Raising a lower bound with many small moment matrices: 6 electrons in 5 orbitals of the molecule FHS (SMILES FS)

The molecule FHS (SMILES FS). Bond lengths in Å: F–S 1.65; S–H 1.35. We keep 6 electrons in 5 localized RHF/cc-pVDZ orbitals, and freeze the other 20. Filled in the mean field: 1 = σ(F–S), 2 = σ(S–H), 3 = p(S). Empty: 4 = σ*(F–S), 5 = σ*(S–H).

Let a_p and b_p remove an up and a down electron from orbital p, and E_pq = a_p†a_q + b_p†b_q. Then H = Σ h_pq E_pq + ½ Σ (pq|rs) (E_pq E_rs − δ_qr E_ps) is defined by these rounded integrals, with h_pq = h_qp and (pq|rs) = (qp|rs) = (rs|pq). Any others are set to zero. That can drop small repulsion integrals. With that and the rounding, this H is only a model of the active space. Energies are in millihartree.
h11 = −3188, h22 = −2844, h33 = −2388, h44 = −2288, h55 = −2034, h12 = −125, h14 = 37, h15 = −26, h24 = 66, h25 = −191, h45 = 52
(11|11) = 829, (11|22) = 337, (11|33) = 359, (11|44) = 563, (11|55) = 335, (22|22) = 646, (22|33) = 405, (22|44) = 370, (22|55) = 548, (33|33) = 480, (33|44) = 399, (33|55) = 385, (44|44) = 491, (44|55) = 360, (55|55) = 524
(12|12) = 8, (13|13) = 9, (14|14) = 149, (15|15) = 11, (23|23) = 29, (24|24) = 20, (25|25) = 129, (34|34) = 24, (35|35) = 22, (45|45) = 20
(11|12) = 25, (11|14) = 165, (11|15) = −25, (11|24) = −28, (11|25) = 54, (11|45) = −49, (22|12) = −3, (22|14) = −53, (22|15) = 24, (22|24) = −12, (22|25) = −37, (22|45) = −4, (33|12) = 5, (33|14) = −60, (33|15) = 8, (33|24) = −2, (33|25) = 72, (44|12) = 11, (44|14) = 40, (44|15) = −10, (44|24) = −7, (44|25) = 66, (44|45) = −16, (55|12) = −3, (55|14) = −45, (55|15) = 20, (55|24) = −8, (55|25) = −51
(12|15) = 5, (12|24) = −11, (12|25) = 10, (12|45) = −10, (13|23) = 3, (13|34) = −13, (13|35) = 3, (14|15) = −25, (14|24) = −4, (14|25) = −19, (14|45) = −18, (15|24) = −8, (15|25) = −5, (15|45) = −6, (23|34) = −5, (23|35) = 21, (24|45) = 16, (25|45) = −3, (34|35) = −4

E₀ is the lowest energy of this finite-basis H for 6 electrons with total spin 0. ⟨H⟩ is linear in the moments γ_pq = ⟨E_pq⟩ and Γ(pq|rs) = ⟨E_pq E_rs⟩ − δ_qr γ_ps, the spin-free one- and two-electron reduced density matrices (RDMs). As H is real, we can take the state to be real, with γ_pq = γ_qp and Γ(pq|rs) = Γ(rs|pq) = Γ(qp|sr). Minimizing ⟨H⟩ over all values of the moments that meet a chosen set of necessary conditions is a semidefinite program, and gives a lower bound (the variational 2-RDM method, or bootstrap).

Our operators are the excitations E_pq, the triplet excitations M_pq = √6 b_p†a_q, the singlet pairs S_pq = b_q a_p + b_p a_q, the triplet pairs T_pq = √6 a_q a_p, the hole pairs S† and T†, and c_p = √2 a_p and c†. The square roots only clear fractions. Averaging a state over all directions of its spin leaves γ and Γ unchanged, so we always do so, for trial states too. Then γ and Γ determine the averages of our operators' products. Normal ordering gives
⟨S_pq†S_rs⟩ = Γ(pr|qs) + Γ(ps|qr)
⟨T_pq†T_rs⟩ = Γ(pr|qs) − Γ(ps|qr)
For holes, add 2δ_pq w_rs + 2δ_rs w_pq − δ_ps w_rq − δ_rq w_ps to each Γ(pq|rs), where w = δ − γ.

The N-representability conditions that we impose are:
- Sum rules, two for the number of electrons and one for the total spin: Σ γ_pp = 6, Σ_r Γ(pq|rr) = 5γ_pq and Σ_r Γ(pr|rq) = −γ_pq.
- Box bounds: 0 ≤ γ_pp ≤ 2, 0 ≤ Γ(pp|qq) ≤ 4, and any other γ is within ±1 and Γ within ±2.
- ⟨A†A⟩ ≥ 0 for each single operator A above.
- The square O†O has ⟨O†O⟩ ≥ 0 for every real combination O of the operators in a chosen basis, so that their moment matrix ⟨A†B⟩ is positive semidefinite. It has a block for each type of operator, and the constant 1 counts as type E. Complete blocks give the P (S, T), Q (S†, T†) and G (E, M) conditions.

This H is small enough to diagonalize, so we do that first. To make a trial state, we take the main kets of the exact lowest state, and optimize and round their amplitudes. This trial state, which we don't normalize, gives an upper bound. In its kets, pq creates the singlet pair a_p†b_q† + a_q†b_p†, and pp creates a_p†b_p†.
ψ = 500|11 22 33⟩ − 45|11 33 55⟩ − 45|22 33 44⟩ − 17|11 22 44⟩ − 9|11 22 55⟩ − 6|11 33 44⟩ − 6|14 22 33⟩ + 6|22 33 45⟩ − 5|12 33 44⟩ − 4|12 33 45⟩ − 4|12 33 55⟩ + 4|33 44 55⟩ + 2|14 25 33⟩ − 2|22 33 55⟩
Its energy is U ≈ −10600.890, and its correlation energy, counted from its first ket, is 28. The orbitals hold 1.98, 1.98, 2.00, 0.02 and 0.02 electrons. By the gap we mean U minus the lower bound, and by a gain or loss a rise or fall of the lower bound. We also solve with complete blocks beforehand, and use that bound and E₀ to judge our progress and decide when to stop.

We start with these operators in the basis:
Complete blocks: E, M
The bound is then −10612.25.

Small matrices are cheaper than large ones, so instead of enlarging that basis we now choose small sets of operators of one type, and require each set's own moment matrix to be positive semidefinite. Sets may overlap. A step can start a new set, extend one, or merge two, and its cost is the number of new entries below the diagonal. At each step we look for moves that would rule out the current minimizer, and shortlist them by cheap estimates that use ψ. We try each candidate by solving again, and keep the one that gains most for its cost. Those that we show or work through are picked afterwards: the best of each sort of move, and a random sample of the others. Choices are made before rounding, and ties or very near ties are broken arbitrarily. Gains, losses and computed bounds follow from the rounded gaps, so a very small gain or loss shows as zero. Moments, matrix entries, weights and other diagnostics are each rounded from unrounded values, so they can disagree in the last digits, or show as zero when small. Numbers are computed in floating point unless they are called proved. Proved bounds are rounded outwards, and the windows between them come from the printed numbers, as do percentages. By the minimizer we mean the optimal moments, taken near their analytic centre if they aren't unique.

Step 1. The gap is 11.36. We try 18 candidates, and show 4.
The off-diagonal moments that lower the minimizer's energy most, relative to ψ, are Γ(25|25) = −0.22 (−0.18 in ψ; coefficient 129 in ⟨H⟩, counting every term with this moment), Γ(14|14) = −0.207 (−0.178 in ψ; coefficient 149 in ⟨H⟩), Γ(24|24) = −0.21 (−0.02 in ψ; coefficient 20 in ⟨H⟩) and Γ(34|34) = −0.22 (−0.07 in ψ; coefficient 24 in ⟨H⟩).
candidate | a violated O | ⟨O†O⟩ | in ψ | cost | gain
start {S11†, S44†} | S11† + 0.1 S44† | −0.037 | 0.0016 | 1 | 2.88
start {S22†, S33†, S44†} | S33† + 0.8 S22† + 0.2 S44† | −0.13 | 0.13 | 3 | 2.67
start {S22†, S55†} | S22† + 0.1 S55† | −0.012 | 0.0010 | 1 | 0.45
start {T14†, T24†} | T14† + 0.8 T24† | −0.020 | 0.027 | 1 | 0.18
We start {S11†, S44†}.

The dual solution is a certificate: it writes ⟨H⟩ as the bound plus nonnegative terms, such as weighted squares. A term's slack is its value in ψ, so the slacks add up to the gap and show where the bound, or ψ, falls short. In a tight certificate, an operator's square can therefore have a large weight only if the operator nearly annihilates ψ. A certificate's split into squares isn't unique, so squares that we quote in different places can come from different splits.

Step 2. The gap is 8.48. We try 19 candidates, and show 5.
Slack in each block or other part of the certificate, leaving out any that rounds to zero: single operators 0.4, E 4.1, M 3.8, S† 0.2.
candidate | a violated O | ⟨O†O⟩ | in ψ | cost | gain
add S14† to {S11†, S44†} | S11† + S14† + 0.1 S44† | −0.013 | 0.0041 | 2 | 0.46
add S22† to {S11†, S44†} | S11† + S22† + 0.2 S44† | −0.073 | 0.074 | 2 | 0.73
start {S11†, S14†, S22†} | S14† + 0.3 S11† + 0.1 S22† | −0.0040 | 0.0025 | 3 | 0.32
start {S22†, S33†, S55†} | S22† + S33† + 0.2 S55† | −0.11 | 0.042 | 3 | 1.57
start {S33†, S44†} | S33† + 0.1 S44† | −0.0049 | 0.019 | 1 | 0.08
We start {S22†, S33†, S55†}.

Step 3. The gap is 6.91. We try 18 candidates, and show 7.
Off the diagonal, the energy is lowered most by Γ(25|25) = −0.204 (−0.178 in ψ; coefficient 129 in ⟨H⟩), Γ(24|24) = −0.18 (−0.02 in ψ; coefficient 20 in ⟨H⟩) and Γ(34|34) = −0.15 (−0.07 in ψ; coefficient 24 in ⟨H⟩).
The minimizer has γ44 = 0.031 (0.020 in ψ) and Γ(14|41) = −0.011 (−0.002 in ψ; coefficient 149 in ⟨H⟩). For A = S14† and B = S15†,
⟨A†A⟩ = 2 − γ11 − γ44 + Γ(11|44) + Γ(14|41) = 0
⟨A†B⟩ = −γ45 + Γ(11|45) + Γ(14|51) = 0.0036, ⟨B†B⟩ = 2 − γ11 − γ55 + Γ(11|55) + Γ(15|51) = 0.006
So O = A − 0.5B has ⟨O†O⟩ = −0.0021, against 0.0038 in ψ.
candidate | a violated O | ⟨O†O⟩ | in ψ | cost | gain
merge {S11†, S44†} and {S22†, S33†, S55†} | S11† + 0.9 S22† + 0.8 S33† + 0.2 S44† + 0.2 S55† | −0.30 | 0.063 | 6 | 3.75
add S55† to {S11†, S44†} | S11† + 0.1 S44† + 0.1 S55† | −0.020 | 0.038 | 2 | 0.33
add S44† to {S22†, S33†, S55†} | S22† + 0.1 S44† + 0.1 S55† | −0.032 | 0.031 | 3 | 3.04
start {S22, S44, S55} | S55 + 0.7 S44 + 0.2 S22 | −0.022 | 0.068 | 3 | 0.17
start {S11†, S14†} | S14† + 0.2 S11† | −0.0022 | 0.0011 | 1 | 0.19
start {S14†, S15†} | S14† − 0.5 S15† | −0.0021 | 0.0038 | 1 | 0.12
start {S22†, S44†, S55†} | S22† + 0.1 S44† + 0.1 S55† | −0.032 | 0.031 | 3 | 1.91
We add S44† to {S22†, S33†, S55†}.

Step 4. The gap is 3.87. We try 18 candidates, and show 9.
The minimizer has γ44 = 0.028 (0.020 in ψ) and γ55 = 0.022 (0.018 in ψ). For A = T14†, B = T25† and C = T15†,
⟨A†A⟩ = 6 − 3γ11 − 3γ44 + Γ(11|44) − Γ(14|41) = 0
⟨A†B⟩ = Γ(12|45) − Γ(15|42) = 0.006, ⟨B†B⟩ = 6 − 3γ22 − 3γ55 + Γ(22|55) − Γ(25|52) = 0.003
⟨A†C⟩ = −3γ45 + Γ(11|45) − Γ(14|51) = 0.017, ⟨B†C⟩ = −3γ12 + Γ(12|55) − Γ(15|52) = −0.004, ⟨C†C⟩ = 6 − 3γ11 − 3γ55 + Γ(11|55) − Γ(15|51) = 0.04
So O = A − 0.6B − 0.4C has ⟨O†O⟩ = −0.015, against 0.0033 in ψ.
candidate | a violated O | ⟨O†O⟩ | in ψ | cost | gain
merge {S11†, S44†} and {S22†, S33†, S44†, S55†} | S11† + 0.8 S33† + 0.4 S22† + 0.1 S44† + 0.1 S55† | −0.075 | 0.012 | 3 | 0.71
add S14† to {S11†, S44†} | S11† + S14† + 0.08 S44† | −0.0061 | 0.0022 | 2 | 0.24
add S45† to {S11†, S44†} | S11† + 0.1 S44† − 0.05 S45† | −0.0042 | 0.0018 | 2 | 0.40
add S11† to {S22†, S33†, S44†, S55†} | S11† + 0.9 S33† + 0.1 S44† | −0.045 | 0.0044 | 4 | 0.71
start {S11†, S14†} | S14† + 0.2 S11† | −0.0011 | 0.0011 | 1 | 0.08
start {S14†, S15†} | S14† − 0.3 S15† | −0.0014 | 0.0019 | 1 | 0.08
start {S14†, S25†, S33†} | S14† − 0.7 S25† − 0.6 S33† | −0.011 | 0.0056 | 3 | 0.08
start {T14†, T15†} | T14† − 0.4 T15† | −0.0073 | 0.0053 | 1 | 0.56
start {T14†, T15†, T25†} | T14† − 0.6 T25† − 0.4 T15† | −0.015 | 0.0033 | 3 | 0.66
We start {T14†, T15†}.

Step 5. The gap is 3.31. We try 18 candidates, and show 7.
Terms with most slack, taking at most one from each block: the square of E11 + 0.84 E21 − 0.71 E45 − 1.32 + … with weight 27 has 0.8; the square of S22† + 0.86 S33† + 0.13 S55† + 0.07 S44† with weight 71 has 0.39; the square of M22 + 0.57 M14 − 0.27 M15 + 0.25 M55 + … with weight 76 has 0.26.
The minimizer has Γ(13|13) = −0.004 (0.006 in ψ; coefficient 9 in ⟨H⟩) and Γ(34|34) = −0.11 (−0.07 in ψ; coefficient 24 in ⟨H⟩). For A = S11†, B = S33† and C = S44†,
⟨A†A⟩ = 4 − 4γ11 + 2Γ(11|11) = 0.033
⟨A†B⟩ = 2Γ(13|13) = −0.008, ⟨B†B⟩ = 4 − 4γ33 + 2Γ(33|33) = 0.017
⟨A†C⟩ = 2Γ(14|14) = −0.36, ⟨B†C⟩ = 2Γ(34|34) = −0.21, ⟨C†C⟩ = 4 − 4γ44 + 2Γ(44|44) = 3.94
So O = A + 0.9B + 0.1C has ⟨O†O⟩ = −0.038, against 0.0044 in ψ.
candidate | a violated O | ⟨O†O⟩ | in ψ | cost | gain
merge {S11†, S44†} and {S22†, S33†, S44†, S55†} | S11† + 0.8 S33† + 0.4 S22† + 0.1 S44† + 0.1 S55† | −0.063 | 0.012 | 3 | 0.58
add S14† to {S11†, S44†} | S11† + S14† + 0.08 S44† | −0.0068 | 0.0022 | 2 | 0.21
add S33† to {S11†, S44†} | S11† + 0.9 S33† + 0.1 S44† | −0.038 | 0.0044 | 2 | 0.34
add S11† to {S22†, S33†, S44†, S55†} | S11† + 0.9 S33† + 0.1 S44† | −0.038 | 0.0044 | 4 | 0.58
add T24† to {T14†, T15†} | T14† − 0.3 T15† + 0.3 T24† | −0.0035 | 0.0030 | 2 | 0.18
add T25† to {T14†, T15†} | T14† − T25† | −0.017 | 0.0034 | 2 | 0.10
start {S11†, S14†} | S14† + 0.2 S11† | −0.0011 | 0.0011 | 1 | 0.07
We merge {S11†, S44†} and {S22†, S33†, S44†, S55†}.

Step 6. The gap is 2.728. We try 18 candidates, and show 6.
Slack by part: E 1.56, M 0.54, S† 0.40, T† 0.23.
Off the diagonal, the energy is lowered most by Γ(25|25) = −0.188 (−0.178 in ψ; coefficient 129 in ⟨H⟩), Γ(11|24) = 0.017 (0.000 in ψ; coefficient −56 in ⟨H⟩), Γ(14|15) = 0.042 (0.024 in ψ; coefficient −50 in ⟨H⟩) and Γ(35|35) = −0.08 (−0.04 in ψ; coefficient 22 in ⟨H⟩).
candidate | a violated O | ⟨O†O⟩ | in ψ | cost | gain
add S14† to {S11†, S22†, S33†, S44†, S55†} | S11† + S14† + 0.08 S44† | −0.0061 | 0.0022 | 5 | 0.181
add S15† to {S11†, S22†, S33†, S44†, S55†} | S22† − 0.5 S33† + 0.2 S15† + 0.08 S55† | −0.00061 | 0.00084 | 5 | 0.021
add T24† to {T14†, T15†} | T14† + 0.3 T24† − 0.2 T15† | −0.0039 | 0.0023 | 2 | 0.170
start {S11†, S44†, S45†} | S11† + 0.1 S44† − 0.04 S45† | −0.0031 | 0.0010 | 3 | 0.221
start {S14†, S24†} | S14† + 0.3 S24† | −0.00034 | 0.0021 | 1 | 0.004
start {T14†, T24†} | T14† + 0.2 T24† | −0.0011 | 0.0022 | 1 | 0.010
We add T24† to {T14†, T15†}.

Step 7. The gap is 2.558. We try 18 candidates, and show 7.
candidate | a violated O | ⟨O†O⟩ | in ψ | cost | gain
add S45† to {S11†, S22†, S33†, S44†, S55†} | S11† + 0.1 S44† − 0.04 S45† | −0.0030 | 0.0010 | 5 | 0.252
add T25† to {T14†, T15†, T24†} | T14† − T25† | −0.012 | 0.0034 | 3 | 0.064
start {S11†, S14†} | S14† + 0.2 S11† | −0.00085 | 0.0011 | 1 | 0.039
start {S15†, S25†} | S25† + 0.07 S15† | −0.000082 | 0.00084 | 1 | 0.003
start {S25†, S33†} | S25† + 0.1 S33† | −0.00026 | 0.0010 | 1 | 0.005
start {S34†, S35†} | S34† + 0.5 S35† | −0.00080 | 0.0012 | 1 | 0.006
start {T14†, T25†} | T14† − T25† | −0.012 | 0.0034 | 1 | 0.051
We start {T14†, T25†}.

Step 8. The gap is 2.507. We try 19 candidates, and show 7.
candidate | a violated O | ⟨O†O⟩ | in ψ | cost | gain
merge {T14†, T15†, T24†} and {T14†, T25†} | T14† − 0.9 T25† − 0.2 T15† | −0.0015 | 0.00091 | 2 | 0.013
add S12† to {S11†, S22†, S33†, S44†, S55†} | S12† − S33† − 0.1 S44† − 0.05 S55† | −0.014 | 0.016 | 5 | 0.233
add S45† to {S11†, S22†, S33†, S44†, S55†} | S11† + 0.1 S44† − 0.04 S45† | −0.0032 | 0.0010 | 5 | 0.264
add T15† to {T14†, T25†} | T14† − 0.9 T25† − 0.2 T15† | −0.0015 | 0.00091 | 2 | 0.012
start {S11†, S14†} | S14† + 0.2 S11† | −0.00077 | 0.0011 | 1 | 0.033
start {S25†, S33†} | S25† + 0.1 S33† | −0.00029 | 0.0010 | 1 | 0.005
start {S34†, S35†} | S34† + 0.5 S35† | −0.0010 | 0.0012 | 1 | 0.009
We add S45† to {S11†, S22†, S33†, S44†, S55†}.

Step 9. The gap is 2.243. We try 20 candidates, and show 7.
Terms with most slack: the square of E14 − 0.81 E24 − 0.78 E45 − 1.05 + … with weight 25 has 0.6; the square of S22† + 0.76 S33† + 0.23 S11† + 0.12 S55† + … with weight 72 has 0.27.
The minimizer has γ44 = 0.024 (0.020 in ψ) and γ55 = 0.0206 (0.0177 in ψ). For A = T25†, B = T14† and C = T15†,
⟨A†A⟩ = 6 − 3γ22 − 3γ55 + Γ(22|55) − Γ(25|52) = 0.0003
⟨A†B⟩ = Γ(12|45) − Γ(15|42) = 0.00045, ⟨B†B⟩ = 6 − 3γ11 − 3γ44 + Γ(11|44) − Γ(14|41) = 0.0006
⟨A†C⟩ = −3γ12 + Γ(12|55) − Γ(15|52) = −0.0033, ⟨B†C⟩ = −3γ45 + Γ(11|45) − Γ(14|51) = 0.0046, ⟨C†C⟩ = 6 − 3γ11 − 3γ55 + Γ(11|55) − Γ(15|51) = 0.046
So O = A − 0.9B + 0.2C has ⟨O†O⟩ = −0.0012, against 0.00094 in ψ.
candidate | a violated O | ⟨O†O⟩ | in ψ | cost | gain
merge {T14†, T15†, T24†} and {T14†, T25†} | T25† − 0.9 T14† + 0.2 T15† | −0.0012 | 0.00094 | 2 | 0.016
add S12† to {S11†, S22†, S33†, S44†, S45†, S55†} | S12† − S33† − 0.06 S44† − 0.05 S55† | −0.018 | 0.0045 | 6 | 0.250
start {S22, S33, S55} | S55 + 0.1 S22 + 0.03 S33 | −0.0019 | 0.0017 | 3 | 0.033
start {S11†, S14†} | S14† + 0.2 S11† | −0.00063 | 0.0011 | 1 | 0.035
start {S11†, S14†, S33†} | S14† − 0.4 S33† + 0.3 S11† | −0.0016 | 0.0012 | 3 | 0.048
start {S12†, S33†, S44†} | S12† − 0.8 S33† − 0.05 S44† | −0.0069 | 0.0036 | 3 | 0.057
start {T23†, T34†, T35†} | T34† − 0.4 T23† + 0.4 T35† | −0.0030 | 0.0030 | 3 | 0.018
We add S12† to {S11†, S22†, S33†, S44†, S45†, S55†}.

Step 10. The gap is 1.993. We try 18 candidates, and show 5.
Off the diagonal, the energy is lowered most by Γ(11|24) = 0.017 (0.000 in ψ; coefficient −56 in ⟨H⟩), Γ(25|25) = −0.185 (−0.178 in ψ; coefficient 129 in ⟨H⟩) and Γ(11|14) = −0.0260 (−0.0235 in ψ; coefficient 330 in ⟨H⟩).
The minimizer has Γ(11|24) = 0.017 (0.000 in ψ; coefficient −56 in ⟨H⟩). For A = S14† and B = S12†,
⟨A†A⟩ = 2 − γ11 − γ44 + Γ(11|44) + Γ(14|41) = 0.0004
⟨A†B⟩ = −γ24 + Γ(11|24) + Γ(12|41) = 0.0020, ⟨B†B⟩ = 2 − γ11 − γ22 + Γ(11|22) + Γ(12|21) = 0.0034
So O = A − 0.5B has ⟨O†O⟩ = −0.00075, against 0.0014 in ψ.
candidate | a violated O | ⟨O†O⟩ | in ψ | cost | gain
merge {T14†, T15†, T24†} and {T14†, T25†} | T25† − 0.7 T14† + 0.2 T15† | −0.0020 | 0.00087 | 2 | 0.027
add S14† to {S11†, S12†, S22†, S33†, S44†, S45†, S55†} | S14† + 0.7 S11† − 0.5 S12† + 0.06 S44† | −0.0041 | 0.0013 | 7 | 0.117
add T12† to {T14†, T15†, T24†} | T14† − 0.3 T12† − 0.1 T15† | −0.00048 | 0.0011 | 3 | 0.031
start {S11†, S14†} | S14† + 0.2 S11† | −0.00084 | 0.0011 | 1 | 0.035
start {S12†, S14†} | S14† − 0.5 S12† | −0.00075 | 0.0014 | 1 | 0.004
We start {S11†, S14†}.

Step 11. The gap is 1.958. We try 19 candidates, and show 8.
The minimizer has Γ(12|15) = −0.0010 (0.0000 in ψ; coefficient 10 in ⟨H⟩) and γ55 = 0.0201 (0.0177 in ψ). For A = S25†, B = S11† and C = S44†,
⟨A†A⟩ = 2 − γ22 − γ55 + Γ(22|55) + Γ(25|52) = 0.0001
⟨A†B⟩ = 2Γ(12|15) = −0.0019, ⟨B†B⟩ = 4 − 4γ11 + 2Γ(11|11) = 0.0351
⟨A†C⟩ = 2Γ(24|54) = −0.003, ⟨B†C⟩ = 2Γ(14|14) = −0.364, ⟨C†C⟩ = 4 − 4γ44 + 2Γ(44|44) = 3.95
So O = A + 0.7B + 0.07C has ⟨O†O⟩ = −0.0021, against 0.0018 in ψ.
candidate | a violated O | ⟨O†O⟩ | in ψ | cost | gain
merge {T14†, T15†, T24†} and {T14†, T25†} | T25† − 0.7 T14† + 0.2 T15† | −0.0023 | 0.00087 | 2 | 0.034
add S25† to {S11†, S12†, S22†, S33†, S44†, S45†, S55†} | S25† + S33† + 0.04 S44† + 0.03 S55† | −0.0041 | 0.0018 | 7 | 0.015
add S15† to {S11†, S14†} | S14† + 0.2 S11† − 0.2 S15† | −0.00042 | 0.0010 | 2 | 0.035
add S45† to {S11†, S14†} | S14† + 0.17 S11† − 0.006 S45† | −0.000079 | 0.0010 | 2 | 0.006
add T15† to {T14†, T25†} | T25† − 0.7 T14† + 0.2 T15† | −0.0023 | 0.00087 | 2 | 0.034
start {S25†, S33†} | S25† + 0.2 S33† | −0.00024 | 0.0012 | 1 | 0.001
start {S25†, S33†, S44†} | S25† + 0.4 S33† + 0.02 S44† | −0.0010 | 0.0014 | 3 | 0.002
start {T15†, T25†} | T25† + 0.2 T15† | −0.00055 | 0.0017 | 1 | 0.006
We add S15† to {S11†, S14†}.

Step 12. The gap is 1.923. We try 18 candidates, and show 6.
Slack by part: E 1.06, M 0.40, S† 0.33, T† 0.13.
The minimizer has Γ(45|45) = −0.0052 (0.004 in ψ; coefficient 20 in ⟨H⟩), Γ(22|22) = 1.98, Γ(24|24) = −0.039, Γ(25|25) = −0.185, Γ(44|44) = 0.022 and Γ(55|55) = 0.0185. For O = S55 + 0.4 S44 + 0.1 S22,
⟨O†O⟩ = 2Γ(55|55) + 0.32Γ(44|44) + 0.02Γ(22|22) + 1.6Γ(45|45) + 0.4Γ(25|25) + 0.16Γ(24|24) = 0.0370 + 0.0070 + 0.0396 − 0.0083 − 0.0740 − 0.0062 = −0.0049, against 0.012 in ψ.
candidate | a violated O | ⟨O†O⟩ | in ψ | cost | gain
merge {T14†, T15†, T24†} and {T14†, T25†} | T25† − 0.6 T14† + 0.2 T15† | −0.0020 | 0.00088 | 2 | 0.033
add S15† to {S11†, S12†, S22†, S33†, S44†, S45†, S55†} | S22† − 0.4 S33† + 0.2 S15† + 0.08 S55† | −0.00060 | 0.00077 | 7 | 0.028
add S44† to {S11†, S14†, S15†} | S14† + 0.5 S11† − 0.1 S15† + 0.035 S44† | −0.00031 | 0.0010 | 3 | 0.014
add T15† to {T14†, T25†} | T25† − 0.6 T14† + 0.2 T15† | −0.0020 | 0.00088 | 2 | 0.033
start {S22, S44, S55} | S55 + 0.4 S44 + 0.1 S22 | −0.0049 | 0.012 | 3 | 0.012
start {T15†, T25†} | T25† + 0.2 T15† | −0.00062 | 0.0017 | 1 | 0.007
We merge {T14†, T15†, T24†} and {T14†, T25†}.

Step 13. The gap is 1.890. We try 17 candidates, and show 8.
The minimizer has Γ(45|45) = −0.0070 (0.004 in ψ; coefficient 20 in ⟨H⟩), Γ(22|22) = 1.98, Γ(24|24) = −0.041, Γ(25|25) = −0.185, Γ(44|44) = 0.021 and Γ(55|55) = 0.0180. For O = S55 + 0.4 S44 + 0.1 S22,
⟨O†O⟩ = 2Γ(55|55) + 0.32Γ(44|44) + 0.02Γ(22|22) + 1.6Γ(45|45) + 0.4Γ(25|25) + 0.16Γ(24|24) = 0.0360 + 0.0067 + 0.0396 − 0.0112 − 0.0740 − 0.0066 = −0.0095, against 0.012 in ψ.
candidate | a violated O | ⟨O†O⟩ | in ψ | cost | gain
merge {S11†, S12†, S22†, S33†, S44†, S45†, S55†} and {S11†, S14†, S15†} | S12† − S14† + 0.1 S15† − 0.03 S45† | −0.0017 | 0.0013 | 12 | 0.116
add S14† to {S11†, S12†, S22†, S33†, S44†, S45†, S55†} | S12† − 0.9 S14† − 0.03 S45† | −0.0015 | 0.0013 | 7 | 0.055
add S15† to {S11†, S12†, S22†, S33†, S44†, S45†, S55†} | S22† − 0.5 S33† + 0.2 S15† + 0.08 S55† | −0.00037 | 0.00084 | 7 | 0.020
add S12† to {S11†, S14†, S15†} | S14† − 0.4 S12† + 0.1 S11† | −0.00046 | 0.0011 | 3 | 0.012
add S44† to {S11†, S14†, S15†} | S14† + 0.5 S11† − 0.1 S15† + 0.035 S44† | −0.00030 | 0.0010 | 3 | 0.014
add S45† to {S11†, S14†, S15†} | S14† + 0.16 S11† − 0.1 S15† − 0.005 S45† | −0.000050 | 0.00078 | 3 | 0.005
start {S22, S44, S55} | S55 + 0.4 S44 + 0.1 S22 | −0.010 | 0.012 | 3 | 0.045
start {S11†, S25†, S44†} | S25† + 0.8 S11† + 0.07 S44† | −0.0019 | 0.0018 | 3 | 0.001
We start {S22, S44, S55}.

Steps 14 to 20, showing only what we keep:
step | gap | choice | cost | gain
14 | 1.845 | add S33 to {S22, S44, S55} | 3 | 0.121
15 | 1.724 | start {S14†, S25†} | 1 | 0.030
16 | 1.694 | start {S25†, S33†} | 1 | 0.023
17 | 1.671 | add S11 to {S22, S33, S44, S55} | 4 | 0.049
18 | 1.622 | add S12 to {S11, S22, S33, S44, S55} | 5 | 0.052
19 | 1.570 | add T12† to {T14†, T15†, T24†, T25†} | 4 | 0.042
20 | 1.528 | merge {S11†, S14†, S15†} and {S14†, S25†} | 2 | 0.016

We stop here, because little is left to gain in this way. We end with 5 sets and 53 entries, for which the bound is −10602.402 and the gap is 1.512:
set | loss if removed
S11, S12, S22, S33, S44, S55 | 0.358
S11†, S12†, S22†, S33†, S44†, S45†, S55† | 4.47
S25†, S33† | 0.019
S11†, S14†, S15†, S25† | 0.163
T12†, T14†, T15†, T24†, T25† | 0.589
Merging all the sets of each type would take 70 entries and leave a gap of 1.369.

Completing every block, which gives all of P, Q and G, would leave a gap of 1.134. Adding the T1 and T2 conditions as well, ⟨O†O + OO†⟩ ≥ 0 for every cubic O, would leave 0.130.

The sum-of-squares certificate for the conditions that we chose, rounded to rational numbers and verified in exact arithmetic, proves E₀ ≥ −10602.403. These are some of its main squares:
weight | operator | slack
279 | E25 − 0.36 E55 − 0.36 E22 + 0.75 + … | 0.12
269 | E14 − 0.27 E15 + 0.2 E11 − 0.21 + … | 0.09
122 | S11† + 0.14 S33† + 0.13 S12† + 0.1 S44† + … | 0.02
112 | S22† + 0.12 S33† + 0.1 S55† + 0.03 S12† + … | 0.06
85 | M14 − 0.51 M11 − 0.18 M44 − 0.17 M25 + … | 0.08
56 | S55 + 0.21 S44 + 0.1 S22 + 0.03 S33 + … | 0.04
The sum E22 + E55 counts the electrons in σ(S–H) and σ*(S–H) together, and that number fluctuates much less than its parts: its variance is 0.0025 in ψ, against 0.034 for E55 alone.
Since E14 puts an electron into the nearly full σ(F–S), it nearly annihilates ψ, and its square averages to only 0.018 there.
To see why S11† and S44† go together, note that S11†|22 33 44⟩ = S44†|11 22 33⟩. These kets have amplitudes −45 and 500 in ψ, so they cancel in S11† + 0.09 S44†. Its square averages to 0.0012 in ψ, against 0.033 for S11† alone.

With the trial state, we have proved −10602.403 ≤ E₀ ≤ −10600.890, a window of 1.513, or 5.4% of ψ's correlation energy. Our earlier diagonalization gave E₀ ≈ −10601.020, so the lower bound is off by 1.383 and the upper by 0.130.